The spin of six strongly repelling electrons on a seven-site cluster with 10 bonds

The seven sites have one orbital each, and the 10 bonds are 1–2–3–4–5–6, 1–5, 1–6, 1–7, 3–7 and 4–6. The Hamiltonian is H = −Σ tᵢⱼhᵢⱼ + U Σ nᵢ↑nᵢ↓, where hᵢⱼ = Σσ (c†ᵢσ cⱼσ + h.c.) hops along a bond. The hopping tᵢⱼ is −0.5 on 4–5 and 4–6, and −1 on the other bonds.

This finite Hubbard model holds six electrons, and E(S) is its lowest energy with total spin S. Which spin does the ground state have at large U, and from which U on can that be proved?

Each U that suffices for the proof is rounded up, as are bounds marked ≤, and any U up to which a trial state wins is rounded down. Ratios and percentages come from the printed numbers.

The one-electron levels are −2.22677, −1.33561, −1, 0, 0.58361, 1.28165 and 2.69711. The fully polarized state fills the lowest six, for an energy of −2.6971 at any U. There is one hole, and the product of the matrix elements −t is positive around every loop, so Nagaoka's theorem puts that state among the lowest at U = ∞. Let T be the hopping, P project on states with no doubly occupied site, and Q = 1 − P. At U = ∞ only PTP is left.

S | multiplets in P | in Q | lowest of T | lowest of PTP
0 | 35 | 455 | −9.1248 | −2.605213
1 | 63 | 525 | −8.1248 | −2.619985
2 | 35 | 105 | −6.2055 | −2.651032
3 | 7 | 0 | −2.6971 | −2.697110

The septet wins at U = ∞, and since that state feels no repulsion, its energy E* ≈ −2.697110 is an upper bound at every U. For another spin, let γ be the height of PTP above E*, and κ the depth of T below E*, so that Q(H − E*)Q ≥ U − κ. With B = QTP, the Schur complement shows that this spin lies above E* once U > κ + ‖B(PTP − E*)⁻¹B†‖, and more crudely once U > κ + ‖B‖²/γ. For S = 0 the crude value is about 6.4277 + 19.443/0.091897. Keeping all of QHQ gives the exact U at which the spin passes E*. Each value is rounded up and verified (0.3 s in all), and covers every larger U.

S | κ | γ | ‖B‖² | U that suffices: crude | with the resolvent | with all of QHQ
0 | 6.4277 | 0.091897 | 19.443 | 219 | 129 | 122
1 | 5.4277 | 0.077125 | 18.946 | 252 | 113 | 107
2 | 3.5084 | 0.046078 | 11.931 | 263 | 83.6 | 79.4

So the ground state is a septet for every U ≥ 122. The crude test asks for 2.2 times that, and the resolvent for 1.06 times. The limit is set by S = 0, although S = 2 comes closer at U = ∞. Trial states show where full polarization fails. Moving the top electron to the lowest orbital with its spin reversed gains 3.5084, and costs U times the double occupancy Σ⟨nᵢ↑⟩⟨nᵢ↓⟩ = 0.6807×0.2911 + 2×0.7912×0.2086 + 0.5263×0.2279 + 0.9103×0.0224 + 2×0.6502×0.0207 ≈ 0.695. A Gutzwiller factor g on the doubly occupied amplitudes trades one for the other.

g | ⟨T⟩ − E* ≤ | double occupancy ≤ | beats E* for U <
1 | −3.5084 | 0.69548 | 5.04
0.7 | −3.3369 | 0.52810 | 6.31
0.5 | −2.8659 | 0.36345 | 7.88
0.3 | −1.8676 | 0.17050 | 10.95
0.2 | −1.1410 | 0.08371 | 13.63
0.1 | −0.3115 | 0.02233 | 13.94
0.05 | 0.1142 | 0.00568 | never

The best state with one reversed spin beats E* up to U = 79.3, and one with S = 0 up to 121. The threshold for full polarization therefore lies between 121 and 122. The table's best Gutzwiller state gets to 11% of the latter. Uncertified values of E(S) − E*, for the spins that depend on U, are:

U | S = 0 | S = 1 | S = 2
5 | −2.205 | −2.173 | −1.263
10 | −1.171 | −1.117 | −0.581
20 | −0.536 | −0.477 | −0.191
50 | −0.144 | −0.107 | −0.028
100 | −0.021 | −0.006 | 0.010
200 | 0.037 | 0.038 | 0.028
500 | 0.070 | 0.062 | 0.039

Other electron numbers N < 7 go the same way.

N | E* | other S | κ | γ | ‖B‖² | U with the resolvent | with all of QHQ
2 | −3.5624 (S = 1) | 0 | 0.8911 | 0.0701 | 11.23 | 43.8 | 39.4
3 | −4.5624 (S = 3/2) | 1/2 | 1.2268 | 0.0713 | 12.27 | 40.1 | 35.2
4 | −4.9620 (S = 1) | 0 | 2.1628 | 0.3580 | 18.42 | 16.9 | 12.1
4 | the same | 2 | −0.3996 | 0.3996 | 0.00 | 0 | 0
5 | −4.2259 (S = 1/2) | 3/2 | 2.5633 | 0.0299 | 12.53 | 143 | 139
5 | the same | 5/2 | −0.2471 | 0.2471 | 0.00 | 0 | 0